Checking a proposed bound for a Kitaev–Γ model on an open chain of four sites

Each site has a spin ½ with Pauli matrices X, Y, Z, and a string is a product of these. A bound on the lowest eigenvalue E₀ is claimed by adding the numbered lines. Is the proof sound, and is the claim true?
  (a) H = −X₁X₂ − Z₂Z₃ − X₃X₄ + 2Y₁Z₂ + 2Z₁Y₂ − X₂Y₃ − Y₂X₃ + 2Y₃Z₄ + 2Z₃Y₄
    (1) −X₁X₂ ≥ −1
    (2) 2Y₁Z₂ ≥ −2
    (3) 2Z₁Y₂ − Z₂Z₃ ≥ −√5, as these anticommute
    (4) −Y₂X₃ + 2Y₃Z₄ ≥ −√5, as these anticommute
    (5) −X₂Y₃ + 2Z₃Y₄ ≥ −√5, as these anticommute
    (6) −X₃X₄ ≥ −1
    Claim: E₀ ≥ −4 − 3√5
  (b) H = −X₁X₂ − Z₂Z₃ − X₃X₄ + 2Y₁Z₂ + 2Z₁Y₂ + 2X₂Y₃ + 2Y₂X₃ + 2Y₃Z₄ + 2Z₃Y₄
    (1) −X₁X₂ ≥ −1
    (2) 2Z₁Y₂ − Z₂Z₃ ≥ −√5, as these anticommute
    (3) 2Y₁Z₂ + 2Y₂X₃ + 2Y₃Z₄ ≥ −2√3, as these anticommute
    (4) 2X₂Y₃ + 2Z₃Y₄ ≥ −2√2, as these anticommute
    (5) −X₃X₄ ≥ −1
    Claim: E₀ ≥ −2 − 2√2 − 2√3 − √5
  (c) H = −2X₁X₂ − 2Z₂Z₃ − 2X₃X₄ + Y₁Z₂ + Z₁Y₂ + 2X₂Y₃ + 2Y₂X₃ + Y₃Z₄ + Z₃Y₄
    (1) −2X₁X₂ + Y₁Z₂ + 2Y₂X₃ ≥ −3, as these anticommute
    (2) Z₁Y₂ ≥ −1
    (3) −2Z₂Z₃ − 2X₃X₄ ≥ −2√2, as these anticommute
    (4) 2X₂Y₃ + Z₃Y₄ ≥ −√5, as these anticommute
    (5) Y₃Z₄ ≥ −1
    Claim: E₀ ≥ −5 − 2√2 − √5

Proved bounds are rounded outwards (lower ones down, upper ones up). Percentages come from the rounded numbers as printed.

(a) Line by line:
(1) (−X₁X₂)² = 1, so the minimum is −1.
(2) (2Y₁Z₂)² = 4, so the minimum is −2.
(3) (2Z₁Y₂ − Z₂Z₃)² = 5, so the minimum is −√5.
(4) (−Y₂X₃ + 2Y₃Z₄)² = 5, so the minimum is −√5.
(5) (−X₂Y₃ + 2Z₃Y₄)² = 5, so the minimum is −√5.
(6) (−X₃X₄)² = 1, so the minimum is −1.
The left sides add up to H. So the proof is sound, and E₀ ≥ −4 − 3√5 ≥ −10.7083.

For an upper bound, take the state with Y₁Z₂ = Z₁Y₂ = Y₃Z₄ = Z₃Y₄ = −1. Only products of the fixed strings have nonzero means, so ⟨X₁X₂⟩ = ⟨X₃X₄⟩ = 1, ⟨Z₂Z₃⟩ = ⟨X₂Y₃⟩ = ⟨Y₂X₃⟩ = 0. This gives ⟨H⟩ = −1 − 1 + 2·(−1) + 2·(−1) + 2·(−1) + 2·(−1) = −10.

Hence −10.7083 ≤ E₀ ≤ −10, a gap of 7.1% of the trial energy's depth below the spectrum's mean (at 0). Numerically (uncertified) E₀ ≈ −10.2602, so the lower bound has 63% of the slack.

(b) Line by line:
(1) (−X₁X₂)² = 1, so the minimum is −1.
(2) (2Z₁Y₂ − Z₂Z₃)² = 5, so the minimum is −√5.
(3) Y₁Z₂ and Y₃Z₄ commute, and leave the cross term 2(2Y₁Z₂)(2Y₃Z₄) = 8Y₁Z₂Y₃Z₄. The square is 12 + 8Y₁Z₂Y₃Z₄, so the minimum is −2√5, not −2√3.
(4) (2X₂Y₃ + 2Z₃Y₄)² = 8, so the minimum is −2√2.
(5) (−X₃X₄)² = 1, so the minimum is −1.
The left sides add up to H. With line (3) corrected, the argument proves only E₀ ≥ −1 − √5 − 2√5 − 2√2 − 1 = −2 − 2√2 − 3√5 ≥ −11.5367, against the claimed −2 − 2√2 − 2√3 − √5 ≈ −10.5286.

For an upper bound, start from the state with Y₁Z₂ = Z₁Y₂ = Y₃Z₄ = Z₃Y₄ = −1. With c = cos θ and s = sin θ, U = exp(iθG/2) has U†PU = cP + i·sPG if P anticommutes with G. Apply U in turn for
  G = X₂X₃Y₄, c₁ = 24/25, s₁ = 7/25
  G = Y₂Z₃Z₄, c₂ = 24/25, s₂ = 7/25
  G = Z₂X₃Z₄, c₃ = 40/41, s₃ = 9/41
Only products of the fixed strings have nonzero means in the starting state, so ⟨X₁X₂⟩ = c₂c₃ − s₁s₂s₃ = 23559/25625, ⟨Z₂Z₃⟩ = s₁s₂c₃ + c₂s₃ = 1472/5125, ⟨X₃X₄⟩ = c₁c₃ = 192/205, ⟨Y₁Z₂⟩ = ⟨Z₃Y₄⟩ = −c₁c₂ = −576/625, ⟨Z₁Y₂⟩ = −c₁c₃ = −192/205, ⟨X₂Y₃⟩ = −s₁ = −7/25, ⟨Y₂X₃⟩ = −s₂c₃ − s₁c₂s₃ = −8512/25625, ⟨Y₃Z₄⟩ = −c₂c₃ + s₁s₂s₃ = −23559/25625. This gives ⟨H⟩ = −23559/25625 − 1472/5125 − 192/205 + 2·(−576/625) + 2·(−192/205) + 2·(−7/25) + 2·(−8512/25625) + 2·(−23559/25625) + 2·(−576/625) = −2207/205 ≤ −10.7658. That is below the claimed bound, so the claim is false.

Hence −11.5367 ≤ E₀ ≤ −10.7658, a gap of 7.2% of the trial energy's depth below the spectrum's mean (at 0). Numerically E₀ ≈ −10.7850, so the lower bound has 98% of the slack.

(c) Line by line:
(1) X₁X₂ and Y₁Z₂ commute, and leave the cross term 2(−2X₁X₂)(Y₁Z₂) = −4Z₁Y₂. The square is 9 − 4Z₁Y₂, so the minimum is −√13, not −3.
(2) (Z₁Y₂)² = 1, so the minimum is −1.
(3) (−2Z₂Z₃ − 2X₃X₄)² = 8, so the minimum is −2√2.
(4) (2X₂Y₃ + Z₃Y₄)² = 5, so the minimum is −√5.
(5) (Y₃Z₄)² = 1, so the minimum is −1.
The left sides add up to H. With line (1) corrected, the argument proves only E₀ ≥ −√13 − 1 − 2√2 − √5 − 1 = −2 − 2√2 − √5 − √13 ≥ −10.6701, against the claimed −5 − 2√2 − √5 ≈ −10.0645.

For an upper bound, take these blocks side by side (unnormalized, with Z = 1 on ↑):
  |↑⟩ − |↓⟩ on site 1, with ⟨X₁⟩ = −1, ⟨Y₁⟩ = ⟨Z₁⟩ = 0
  2i|↑↑↑⟩ + 7|↑↑↓⟩ + 2|↑↓↑⟩ + 3i|↑↓↓⟩ − 2i|↓↑↑⟩ − 3|↓↑↓⟩ − 2|↓↓↑⟩ − 7i|↓↓↓⟩ on sites 2, 3 and 4, with ⟨X₂⟩ = ⟨X₂Y₃⟩ = ⟨Y₃Z₄⟩ = −25/33, ⟨Y₂⟩ = ⟨Z₂⟩ = 0, ⟨Y₂X₃⟩ = ⟨Z₃Y₄⟩ = −20/33, ⟨Z₂Z₃⟩ = ⟨X₃X₄⟩ = 20/33
A term's mean is the product of its parts' means in the blocks. This gives ⟨H⟩ = −2·(−1)·(−25/33) − 2·(20/33) − 2·(20/33) + 2·(−25/33) + 2·(−20/33) − 25/33 − 20/33 = −265/33 ≤ −8.0303. That does not contradict the claim.

On any set of mutually anticommuting strings P, Σ⟨P⟩² ≤ 1, because the operator Σ⟨P⟩P has the mean Σ⟨P⟩² and squares to that same number. These inequalities can be added with weights. The weighted sets
  5 × {X₁X₂, Y₂X₃}
  3 × {Y₁Z₂, Y₂X₃}
  1 × {X₁X₂, Z₂Z₃}
  3 × {Z₂Z₃, Z₁Y₂}
  1 × {Z₂Z₃, X₃X₄}
  5 × {X₃X₄, X₂Y₃}
  3 × {Z₂Z₃, Y₃Z₄}
  3 × {X₂Y₃, Z₃Y₄}
add up to 6⟨X₁X₂⟩² + 8⟨Z₂Z₃⟩² + 6⟨X₃X₄⟩² + 3⟨Y₁Z₂⟩² + 3⟨Z₁Y₂⟩² + 8⟨X₂Y₃⟩² + 8⟨Y₂X₃⟩² + 3⟨Y₃Z₄⟩² + 3⟨Z₃Y₄⟩² ≤ 24. By Cauchy–Schwarz, with each squared coupling divided by its coefficient in that sum,
  ⟨H⟩² ≤ 24·(4/6 + 4/8 + 4/6 + 1/3 + 1/3 + 4/8 + 4/8 + 1/3 + 1/3) = 100,
so E₀ ≥ −10. The claim is true, though its proof was not sound.

Hence −10 ≤ E₀ ≤ −8.0303, a gap of 25% of the trial energy's depth below the spectrum's mean (at 0). Numerically E₀ ≈ −9.4833, so the upper bound has 74% of the slack.